Ising model on the trellis lattice, with J₁, J₂, J₂′ and Y

The infinite trellis lattice has sites (0,0), (0,1), repeated with periods (2,0) and (1,2), with metric R² = x² + 3y². Each site has a spin σ = ±1, and H = Σ J σᵢσⱼ + Σ Y σᵢσⱼσₖσₗ, counting each pair once, with couplings labelled by symmetry class. Y acts on every image of the rectangle (0,0), (2,0), (0,1), (2,1) (1/2 per site).

class | R² | example | pairs per site
1 | 3 | (0,0) to (0,1) | 1/2
2 | 4 | (1,−1) to (0,0) | 1
2′ | 4 | (0,0) to (2,0) | 1

Bound the ground-state energy per site, E₀, for (J₁, J₂, J₂′, Y) = (−6, 3, 1, 1), (4, 1, 1, 1) and (−4, 3, 3, 1).

With spatial averages C = ⟨σᵢσⱼ⟩ and U = ⟨σᵢσⱼσₖσₗ⟩, the energy per site is E = (1/2)J₁C₁ + J₂C₂ + J₂′C₂′ + (1/2)YU. An inequality that holds in every state of a small cluster can be averaged over all the cluster's symmetry images. That makes it a linear constraint on these moments in any configuration, periodic or not. Below, a, b, c, … are the values on a cluster's sites, in order, and brackets give the classes of their pairs. Each step adds a constraint that the last optimum violates, and minimizes E again. The steps were picked from a wider search, with the final certificate known.

For (−6, 3, 1, 1), E = −3C₁ + 3C₂ + C₂′ + (1/2)U. Term by term, E ≥ −15/2 at the moments (C₁, C₂, C₂′, U) = (1, −1, −1, −1).
On the equilateral triangle a (1,−1), b (0,0), c (2,0) [ab, ac in class 2; bc in 2′], ⟨(a+b+c)²⟩ = 3 + 4C₂ + 2C₂′ ≥ 1, as the sum is odd, so L₁ = 1 + 2C₂ + C₂′ ≥ 0. It was −2 at the last optimum; now linear programming gives E ≥ −11/2 at (1, −1, 1, −1).
On the rectangle a (0,0), b (2,0), c (0,1), d (2,1), add these lines, whose means follow the arrows:
  −(ac + bd) → −2C₁
  abcd → U
Over 2⁴ states the least sum is −1, so L₂ = 1 − 2C₁ + U ≥ 0. It was −2; now E ≥ −9/2 at (1, −1, 1, 1).
The certificate is E + 9/2 = L₁ + (1/2)L₂ + 2(1 − C₁) + (1 + C₂), in which no term is negative. From above, a search of periodic cells suggests σ = −1 only where x ≡ 0 mod 2 (4-site cell). Per cell 0 of 2, 4 of 4 and 0 of 4 pairs are antiparallel, which matches the optimum, so E₀ = −9/2.
Relative to the ordering energy (a uniformly random configuration’s energy minus this one’s), 9/2, the gap went 67%, 22%, 0, and dropping one constraint reopens it to 44% (L₁) or 22% (L₂). For general couplings the multipliers are J₂′ on L₁, Y/2 on L₂, (−J₁ − 2Y)/2 on (1 − C₁) and J₂ − 2J₂′ on (1 + C₂). Varying J₂ alone, the proof holds for J₂ ≥ 2. Below 2 the structure is beaten by σ = −1 only where 2x − y ≡ 0, 7 mod 8 (4-site cell), with moments (1, 0, −1, 1).

For (4, 1, 1, 1), E = 2C₁ + C₂ + C₂′ + (1/2)U. With L₁ and L₂, E ≥ −7/2 at (−1, 0, −1, −1).
On the sites of L₂, add:
  ac + bd → 2C₁
  abcd → U
Over 2⁴ states the least sum is −1, so L₃ = 1 + 2C₁ + U ≥ 0. It was −2; now E ≥ −5/2 at (−1, 0, −1, 1).
The certificate is E + 5/2 = (1/2)L₁ + (1/2)L₃ + (1 + C₁) + (1/2)(1 + C₂′). Take σ = −1 only where 2x − y ≡ 0, 3 mod 8 (4-site cell). Per cell 2 of 2, 2 of 4 and 4 of 4 pairs are antiparallel, which matches the optimum, so E₀ = −5/2.
Relative to the ordering energy, 5/2, the gap went 40%, 0, and dropping one constraint reopens it to 40% (L₁) or 40% (L₃). The simpler choice of σ = −1 only where y ≡ 0 mod 2 (2-site cell) has moments (−1, −1, 1, 1), so the certificate's nonzero term is 1 + C₂′ = 2, and it lies (1/2)·2 = 1 above the lower bound.

For (−4, 3, 3, 1), E = −2C₁ + 3C₂ + 3C₂′ + (1/2)U. With L₁ to L₃, E ≥ −9/2 at (1, 0, −1, 1).
The certificate is E + 9/2 = (3/2)L₁ + (1/2)L₂ + (1 − C₁) + (3/2)(1 + C₂′). Take σ = −1 only where 2x − y ≡ 0, 7 mod 8 (4-site cell). Per cell 0 of 2, 2 of 4 and 4 of 4 pairs are antiparallel, which matches the optimum, so E₀ = −9/2.
Relative to the ordering energy, 9/2, dropping one constraint reopens the gap to 67% (L₁) or 22% (L₂). As U = 1 + L₂ − 2(1 − C₁), and U ≤ 1 always, any configuration within ε of E₀ has 1 − 2ε ≤ U ≤ 1.

The searches whose results were kept took 0.4 s.